Ground-state bootstrap of coupled anharmonic modes

On the whole of ℝ², with ħ = 1, H = ½(p_x² + p_y²) + V and
  V = x⁴ + 2y² + 0.25y⁴ − x²y − xy + 0.1xy³.
Bound the ground energy E₀ on both sides.

Bounds, including derived ones, are rounded outwards (lower ones down, upper ones up). Widths, growth factors and percentages come from the printed numbers, and keep two significant digits.

The partial derivatives of V are
  V_x = 4x³ + 0.1y³ − 2xy − y
  V_y = 0.3xy² + y³ − x² − x + 4y
Stationarity, ⟨[H, O]⟩ = 0, gives
  O = xp_x: ⟨p_x²⟩ = 4⟨x⁴⟩ + 0.1⟨xy³⟩ − 2⟨x²y⟩ − ⟨xy⟩
  O = yp_y: ⟨p_y²⟩ = 0.3⟨xy³⟩ + ⟨y⁴⟩ − ⟨x²y⟩ − ⟨xy⟩ + 4⟨y²⟩
  O = p_x: 4⟨x³⟩ + 0.1⟨y³⟩ − 2⟨xy⟩ − ⟨y⟩ = 0
  O = p_y: 0.3⟨xy²⟩ + ⟨y³⟩ − ⟨x²⟩ − ⟨x⟩ + 4⟨y⟩ = 0
So E₀ = ⟨ε⟩, with ε = 3x⁴ + 0.3xy³ + 0.75y⁴ − 2.5x²y − 2xy + 4y².

Every state has ⟨O†O⟩ ≥ 0, and the ground state also has ⟨O†[H, O]⟩ ≥ 0, as O cannot lower its energy. For O = ∂_x + W, with a polynomial W, these are ⟨P⟩ ≥ 0 and ⟨N⟩ ≥ 0, where
  P = xV_x + W² − W_x, N = ½V_xx − 2WV_x + 0.5|∇W|², and likewise in the other variables.

From below:
  O = ∂_x + 1.2x − 0.3y: P₁ = 4x⁴ + 0.1xy³ − 2x²y + 1.44x² − 1.72xy + 0.09y² − 1.2
  O = ∂_y − 0.3x + 2y − 0.5x² + 0.1y²: P₂ = 0.25x⁴ − 0.1x²y² + 0.3xy³ + 1.01y⁴ + 0.3x³ − 3x²y − 0.06xy² + 0.4y³ + 0.09x² − 2.2xy + 8y² − 0.2y − 2
  ε − 0.5P₁ − 0.5P₂ = 0.875x⁴ + 0.05x²y² + 0.1xy³ + 0.245y⁴ − 0.15x³ + 0.03xy² − 0.2y³ − 0.765x² − 0.04xy − 0.045y² + 0.1y + 1.6
This equals 1.36 + vᵀGv, where the positive pivots of G's Gaussian elimination show that it is a sum of squares:
  v = (y², xy, x², y, x, 1), G = [0.245, 0.05, −0.03, −0.1, 0.053, −0.069; 0.05, 0.11, 0, −0.038, 0.021, −0.009; −0.03, 0, 0.875, −0.021, −0.075, −0.41; −0.1, −0.038, −0.021, 0.093, −0.011, 0.05; 0.053, 0.021, −0.075, −0.011, 0.055, 0; −0.069, −0.009, −0.41, 0.05, 0, 0.24], pivots ≈ 0.25, 0.10, 0.87, 0.048, 0.035, 0.0060
Hence E₀ ≥ 1.36.

From above:
  O = ∂_x + 2.8x: N₃ = −22.4x⁴ − 0.56xy³ + 11.2x²y + 6x² + 5.6xy − y + 3.92
  O = ∂_y + 2.3y: N₄ = −1.38xy³ − 4.6y⁴ + 4.6x²y + 4.9xy − 16.9y² + 4.645
  −ε − 0.17N₃ − 0.23N₄ + 0.01V_x + 0.03V_y = 0.808x⁴ + 0.1126xy³ + 0.308y⁴ + 0.04x³ − 0.462x²y + 0.009xy² + 0.031y³ − 1.05x² − 0.099xy − 0.113y² − 0.03x + 0.28y − 1.73475
This equals −2.15 + vᵀGv:
  v = (y², xy, x², y, x, 1), G = [0.308, 0.0563, −0.03, 0.0155, 0.001, −0.1; 0.0563, 0.06, 0, 0.0035, −0.0093, −0.033; −0.03, 0, 0.808, −0.2217, 0.02, −0.53; 0.0155, 0.0035, −0.2217, 0.087, −0.0165, 0.14; 0.001, −0.0093, 0.02, −0.0165, 0.01, −0.015; −0.1, −0.033, −0.53, 0.14, −0.015, 0.41525], pivots ≈ 0.31, 0.050, 0.80, 0.026, 0.0033, 0.013
Hence E₀ ≤ 2.15.

Give weight 1 to x and y and weight 2 to each momentum. Both conditions, for all O up to a total weight, and stationarity, for products of two such O, form a semidefinite program in the moments. Its least and greatest ⟨H⟩ bound E₀, and its duals are checked exactly. The width between the bounds is relative to the zero-point energy, E₀ − min V ≈ 1.69.

constraints | free moments | lower | upper | width | seconds
⟨V⟩ with position moments only | 14 | −0.0135 | none | — | 0.02
weight 2, without ⟨O†[H, O]⟩ ≥ 0 | 11 | 1.43 | none | — | 0.02
weight 2 (8 operators) | 17 | 1.43 | 2.08 | 0.38 | 0.04
weight 3 (16 operators) | 35 | 1.6760 | 1.705 | 0.017 | 0.1
weight 4 (30 operators) | 52 | 1.6783043 | 1.67852 | 1.3×10⁻⁴ | 0.4
weight 5 (50 operators) | 85 | 1.67831417 | 1.67831456 | 2.3×10⁻⁷ | 2

Trial states give E₀ ≤ 1.702 (Hartree product) and E₀ ≤ 1.67831420 (44 oscillator states a variable). The bootstrap's upper bound passes the first at weight 4.

With constraints left out at weight 4, each bound's distance from the opposite end of the best interval, [1.67831417, 1.67831420], grows by the factor in brackets:

restriction | lower | upper
momenta appear in no product | 1.6715 (×690) | 2.01 (×1600)
no product of two momenta | 1.67819 (×13) | 1.67880 (×2.4)
⟨O†[H, O]⟩ ≥ 0 only to weight 3, stationarity kept | 1.6760 (×230) | 1.704 (×120)
no O of weight 4 acts on x | 1.6761 (×220) | 1.698 (×96)
no O of weight 4 acts on y | 1.67820 (×12) | 1.6837 (×26)

The same constraints bound other means. The further columns are uncertified.

mean of | certified at weight 4 | a loose optimum at weight 2, without ⟨O†[H, O]⟩ ≥ 0 | Hartree product state
x | [0.04042, 0.04090] | 0.046 | 0.021
y | [0.07181, 0.07194] | 0.099 | 0.067
x² | [0.30259, 0.30291] | 0.44 | 0.29
y² | [0.24286, 0.24289] | 0.27 | 0.24
xy | [0.03943, 0.03951] | 0.074 | 0.0014
x⁴ | [0.24605, 0.24613] | 0.19 | 0.23
p_x² | [0.87538, 0.87566] | 0.60 | 0.88

The covariance of x and y is in [0.03648, 0.03661], so they are correlated. A Gaussian with variances 0.28 and 0.23, centred at (0.02, 0.06), gives E₀ ≤ 1.7160, above the best upper bound by 2.2% of the zero-point energy. The harmonic approximation min V + ½Σω, with min V ≈ −0.013 and ω ≈ 0.81, 2.24, gives 1.512, which is provably too low.